Cutting an eight-site piece of the triangular lattice into fragments: lower bounds in the extended Hubbard model

The sites, with one orbital each, lie on a triangular grid:

 1       2   3
   4   5   6   7
 8

The 10 nearest-neighbour bonds are 2–3, 4–5–6–7, 1–4, 2–5, 2–6, 3–6, 3–7 and 4–8. The Hamiltonian is H = −t Σ hᵢⱼ + U Σ nᵢ↑nᵢ↓ + V Σ (nᵢ − 1)(nⱼ − 1), where hᵢⱼ = Σσ (c†ᵢσ cⱼσ + h.c.) hops along a bond. Here t = −1, U = 3 and V = 1 on the bonds, so energies are in units of |t|.

We bound E₀, the lowest energy of this finite lattice model with four electrons, using interacting pieces of at most six sites.

Bounds are rounded outwards (lower ones down, upper ones up, after a tiny safety margin that can shift even round values). Gaps and percentages come from the printed numbers.

From above, the best determinant found, with Sᶻ = 1, gives −4.947 and a Lanczos vector of spin 0 over 784 determinants gives E₀ ≤ −5.187, with a hopping energy of −6.58. For a lower bound, put xᵢ = nᵢ − 1 and qᵢ = xᵢ²/2. Since Σxᵢ = −4, the on-site terms equal 3Σqᵢ − 6, and any multiple μ(Σxᵢ + 4) can be subtracted. If H is cut into pieces, E₀ is at least the sum of their lowest eigenvalues, each taken over all electron numbers N and spins S (Anderson's bound).

Start with the bonds. Each term is shared equally among those of the 10 pieces that contain it. Here μ = −5.4, which leaves a constant of 15.6. Like pieces share a row.

piece | how many | N, S | energy ≥
h₁₄ + 3q₁ + q₄ + 5.4x₁ + 1.8x₄ + x₁x₄ | 2 | 1, 1/2 | −4.241
h₂₃ + q₂ + q₃ + 1.8(x₂ + x₃) + x₂x₃ | 3 | 1, 1/2 | −2.301
h₂₆ + q₂ + 0.75q₆ + 1.8x₂ + 1.35x₆ + x₂x₆ | 3 | 1, 1/2 | −2.151
h₃₇ + q₃ + 1.5q₇ + 1.8x₃ + 2.7x₇ + x₃x₇ | 1 | 1, 1/2 | −2.677
h₆₇ + 0.75q₆ + 1.5q₇ + 1.35x₆ + 2.7x₇ + x₆x₇ | 1 | 1, 1/2 | −2.576

So E₀ ≥ 15.6 − 2×4.241 − 3×2.301 − 3×2.151 − 2.677 − 2.576 = −11.491. The pieces' ground states disagree: ⟨q₄⟩ is 0.052 in {1, 4} but 0.250 in {4, 5} (the symmetry-averaged trial state has 0.186). Moving a little of a term to the piece where it contributes the higher energy raises the sum.

The next table tunes the shares, then adds a free-electron piece that spans the whole graph (its minimum is −Σ|one-electron levels|), and then lets overlapping pieces trade terms Sᵢ·Sⱼ, xᵢxⱼ and longer hops that cancel in the sum. Each entry has its own tuned μ. A piece that lies inside a larger one is dropped. A linking piece is a bond that those rings miss, with its neighbours if that makes at most six.

pieces | how many | sites in each | equal | tuned | free piece | trades | gap/hopping energy | seconds
bonds | 10 | 2 | −11.408 | −10.861 | −7.128 | −7.128 | 29% | 0.6
stars (a site and its neighbours) | 3 | 4–5 | −7.884 | −5.617 | −5.514 | −5.417 | 3.5% | 1.2
connected triples | 13 | 3 | −9.939 | −6.302 | −6.147 | −6.028 | 13% | 2.1
connected sets of four | 14 | 4 | −9.102 | −5.761 | −5.675 | −5.495 | 4.7% | 4.9
fused triangles (joined in pairs where they share a bond) with linking pieces | 3 | 4–6 | −6.563 | −5.549 | −5.543 | −5.493 | 4.7% | 2.3
bonds with all their neighbours | 2 | 6 | −6.929 | −5.289 | −5.289 | −5.271 | 1.3% | 5.1

For the bonds with all their neighbours, the three steps remove 94%, 0% and 1% of the equal shares' gap. The stars end above the fused triangles with linking pieces, although the latter have up to six sites.

Here is a whole certificate on the bonds with all their neighbours, with the shares from the column “trades” rounded. Here μ = −3.63, which leaves a constant of 8.52. A piece's slack is its mean in the trial state less its bound.

piece | copies | N, S | energy ≥ | slack
−0.04(h₁₂ + h₁₈ + h₂₈ + h₄₆) + 0.93(h₁₄ + h₄₈) + 0.01(h₁₅ + h₂₆ + h₅₈) − 0.02(h₁₆ + h₆₈) − 0.05h₂₄ + 0.1h₂₅ + 0.42h₄₅ + 0.13h₅₆ + 3(q₁ + q₈) + 0.04q₂ + 2.56q₄ + 0.99q₅ + 0.09q₆ + 3.58(x₁ + x₈) + 0.03(x₂ + x₆) + 3.03x₄ + 0.72x₅ + x₁x₄ + x₄x₈ − 0.1x₂x₄ + 0.03x₂x₅ − 0.02x₂x₆ + 0.7x₄x₅ − 0.04x₄x₆ + 0.09x₅x₆ + 0.03S₂·S₄ + 0.07S₂·S₅ + 0.02S₂·S₆ − 0.34S₄·S₅ + 0.15S₄·S₆ + 0.11S₅·S₆ | 1 | 3, 1/2 | −5.460 | 0.042
0.97h₂₃ + 0.07h₂₄ + 0.87h₂₅ + h₂₆ + h₃₇ + h₆₇ + 0.01(h₂₇ + h₄₇) − 0.05h₃₄ + 0.03h₃₅ + 0.99h₃₆ + 0.52h₄₅ + 0.05h₄₆ + 0.85h₅₆ − 0.01h₅₇ + 2.96q₂ + 3(q₃ + q₇) + 0.44q₄ + 2.01q₅ + 2.91q₆ + 3.61x₂ + 3.65x₃ + 0.62x₄ + 2.95x₅ + 3.6x₆ + 3.63x₇ + x₂x₃ + x₃x₆ + x₃x₇ + x₆x₇ + 0.1x₂x₄ + 0.97x₂x₅ + 1.02x₂x₆ + 0.3x₄x₅ + 0.04x₄x₆ + 0.91x₅x₆ − 0.03S₂·S₄ − 0.07S₂·S₅ − 0.02S₂·S₆ + 0.34S₄·S₅ − 0.15S₄·S₆ − 0.11S₅·S₆ | 1 | 3, 1/2 | −7.985 | 0.031
0.04(h₁₂ + h₁₈ + h₂₈) + 0.07(h₁₄ + h₄₈) − 0.01(h₁₅ + h₂₆ + h₂₇ + h₄₆ + h₄₇ + h₅₈) + 0.02(h₁₆ + h₅₆ + h₆₈) + 0.03(h₂₃ + h₂₅) − 0.02h₂₄ + 0.05h₃₄ − 0.03h₃₅ + 0.01(h₃₆ + h₅₇) + 0.06h₄₅ + 0.05(x₁ + x₈) − 0.01x₂ − 0.02(x₃ + x₄) − 0.04x₅ | 1 | free | −0.385 | 0.049

So E₀ ≥ 8.52 − 5.460 − 7.985 − 0.385 = −5.310. The slacks add up to 0.122, which is this certificate's gap up to rounding, and 40% of that lies in the free piece. The best entry in the table of all the cuts gives −5.271 ≤ E₀ ≤ −5.187.